Sharing the field among bonds: the XYZ model in a field on an infinite decorated chain of three sites per cell

Each site has a spin ½ with Pauli matrices X, Y, Z, and a string is a product of these. H is the sum of h over all shifts of the site numbers by multiples of 3. Enclose the ground-state energy per cell, e₀, for
  (a) h = −5X₁X₃ + Y₁Y₃ + 3X₂X₃ − 5X₂X₅ − Y₂Y₅ − 3Z₁ − 4Z₂ − 8Z₃
  (b) h = −9X₁X₃ − Y₁Y₃ − 8X₂X₃ + Z₂Z₃ − 7X₂X₅ + Y₂Y₅ + 2Z₂Z₅ − 3Z₁ − 9Z₂ − 6Z₃
  (c) h = −8X₁X₃ − 3Y₁Y₃ + Z₁Z₃ − 8X₂X₃ − 3Y₂Y₃ + Z₂Z₃ − 9X₂X₅ − 4Y₂Y₅ − 6Z₁ − 18Z₂ − 12Z₃
  (d) h = 3X₁X₃ − Y₁Y₃ + Z₁Z₃ − 4X₂X₃ + Z₂Z₃ − 2X₂X₅ − Y₂Y₅ + Z₂Z₅ − 8Z₁ − 4Z₂ − 8Z₃

Bounds are rounded outwards (lower ones down, upper ones up). Percentages come from the rounded numbers as printed.

(a) Giving each term its own lowest eigenvalue, e₀ ≥ −30. On one bond, ZZ = q = ±1 is conserved, so YY = −qXX and the second Z is q times the first. That leaves two anticommuting strings, so xXX + yYY + zZZ with fields −b and −b′ has the lowest level qz − √((x − qy)² + (b + qb′)²), listed below for q = 1 and then −1. Each site's field may be divided among its bonds so as to raise the total. Split h, up to shifts, into the left sides of
  −5X₁X₃ + Y₁Y₃ − 3Z₁ − (9/2)Z₃ ≥ min(−√(6² + (15/2)²), −√(4² + (3/2)²)) = −3√41/2
  3X₂X₃ − (7/2)Z₃ ≥ min(−√(3² + (7/2)²), −√(3² + (7/2)²)) = −√85/2
  −5X₂X₅ − Y₂Y₅ − 2Z₂ − 2Z₅ ≥ min(−√(4² + 4²), −√(6² + 0²)) = −6
So e₀ ≥ −6 − 3√41/2 − √85/2 ≥ −20.2145.

For an upper bound, take these blocks side by side (unnormalized, with Z = 1 on ↑), repeated every three sites:
  4|↑↑⟩ + |↑↓⟩ + |↓↑⟩ + |↓↓⟩ on sites 1 and 3, with ⟨Z₁⟩ = ⟨Z₃⟩ = 15/19, ⟨X₃⟩ = ⟨X₁X₃⟩ = 10/19, ⟨Y₁Y₃⟩ = −6/19
  3|↑⟩ − 2|↓⟩ on site 2, with ⟨X₂⟩ = −12/13, ⟨Y₂⟩ = 0, ⟨Z₂⟩ = 5/13
A term's mean is the product of its parts' means in the blocks. This gives ⟨h⟩ = −5·(10/19) − 6/19 + 3·(−12/13)·(10/19) − 5·(−12/13)·(−12/13) − 3·(15/19) − 4·(5/13) − 8·(15/19) ≤ −18.8878.

Hence −20.2145 ≤ e₀ ≤ −18.8878, a gap of 7.0% of the trial energy's depth below the spectrum's mean (at 0). A ring of 12 sites gives −19.009 (uncertified).

(b) Term by term, e₀ ≥ −47. Split h, up to shifts, into the left sides of
  −9X₁X₃ − Y₁Y₃ − 3Z₁ − 3Z₃ ≥ min(−√(8² + 6²), −√(10² + 0²)) = −10
  −8X₂X₃ + Z₂Z₃ − 3Z₂ − 3Z₃ ≥ min(1 − √(8² + 6²), −1 − √(8² + 0²)) = −9
  −7X₂X₅ + Y₂Y₅ + 2Z₂Z₅ − 3Z₂ − 3Z₅ ≥ min(2 − √(8² + 6²), −2 − √(6² + 0²)) = −8
So e₀ ≥ −27.

Both values of q tie on every bond, as these fields are tuned to make a product state exact. With ⟨Z⟩ = 1/3 and ⟨X⟩ = 2√2/3 on every site, ⟨h⟩ = −24·(8/9) + 3·(1/9) − 18·(1/3) = −27. The bounds meet, so e₀ = −27.

(c) Term by term, e₀ ≥ −73. Split h, up to shifts, into the left sides of
  −8X₁X₃ − 3Y₁Y₃ + Z₁Z₃ − 6Z₁ − 6Z₃ ≥ min(1 − √(5² + 12²), −1 − √(11² + 0²)) = −12
  −8X₂X₃ − 3Y₂Y₃ + Z₂Z₃ − 6Z₂ − 6Z₃ ≥ −12
  −9X₂X₅ − 4Y₂Y₅ − 6Z₂ − 6Z₅ ≥ min(−√(5² + 12²), −√(13² + 0²)) = −13
So e₀ ≥ −37.

With ⟨Z⟩ = 2/3 and ⟨X⟩ = √5/3 on every site, ⟨h⟩ = −25·(5/9) + 2·(4/9) − 36·(2/3) = −37. The bounds meet, so e₀ = −37.

(d) Term by term, e₀ ≥ −34. Split h, up to shifts, into the left sides of
  3X₁X₃ − Y₁Y₃ + Z₁Z₃ − 8Z₁ − Z₃ ≥ min(1 − √(4² + 9²), −1 − √(2² + 7²)) = 1 − √97
  −4X₂X₃ + Z₂Z₃ − Z₂ − 7Z₃ ≥ min(1 − √(4² + 8²), −1 − √(4² + 6²)) = −1 − 2√13
  −2X₂X₅ − Y₂Y₅ + Z₂Z₅ − (3/2)Z₂ − (3/2)Z₅ ≥ min(1 − √(1² + 3²), −1 − √(3² + 0²)) = −4
So e₀ ≥ −4 − 2√13 − √97 ≥ −21.0600.

For an upper bound, take the state, repeated every three sites:
  6|↑↑↑⟩ + |↑↑↓⟩ + 4|↑↓↑⟩ + |↑↓↓⟩ − |↓↑↓⟩ on sites 1, 2 and 3, with ⟨Z₁⟩ = 53/55, ⟨X₂⟩ = 10/11, ⟨Y₂⟩ = 0, ⟨Z₂⟩ = 21/55, ⟨Z₃⟩ = 49/55, ⟨X₁X₃⟩ = −12/55, ⟨Y₁Y₃⟩ = 12/55, ⟨Z₁Z₃⟩ = 51/55, ⟨X₂X₃⟩ = 4/11, ⟨Z₂Z₃⟩ = 19/55
This gives ⟨h⟩ = 3·(−12/55) − 12/55 + 51/55 − 4·(4/11) + 19/55 − 2·(10/11)·(10/11) + (21/55)·(21/55) − 8·(53/55) − 4·(21/55) − 8·(49/55) ≤ −18.9252.

Hence −21.0600 ≤ e₀ ≤ −18.9252, a gap of 11% of the trial energy's depth below the spectrum's mean (at 0). A ring of 12 sites gives −19.478.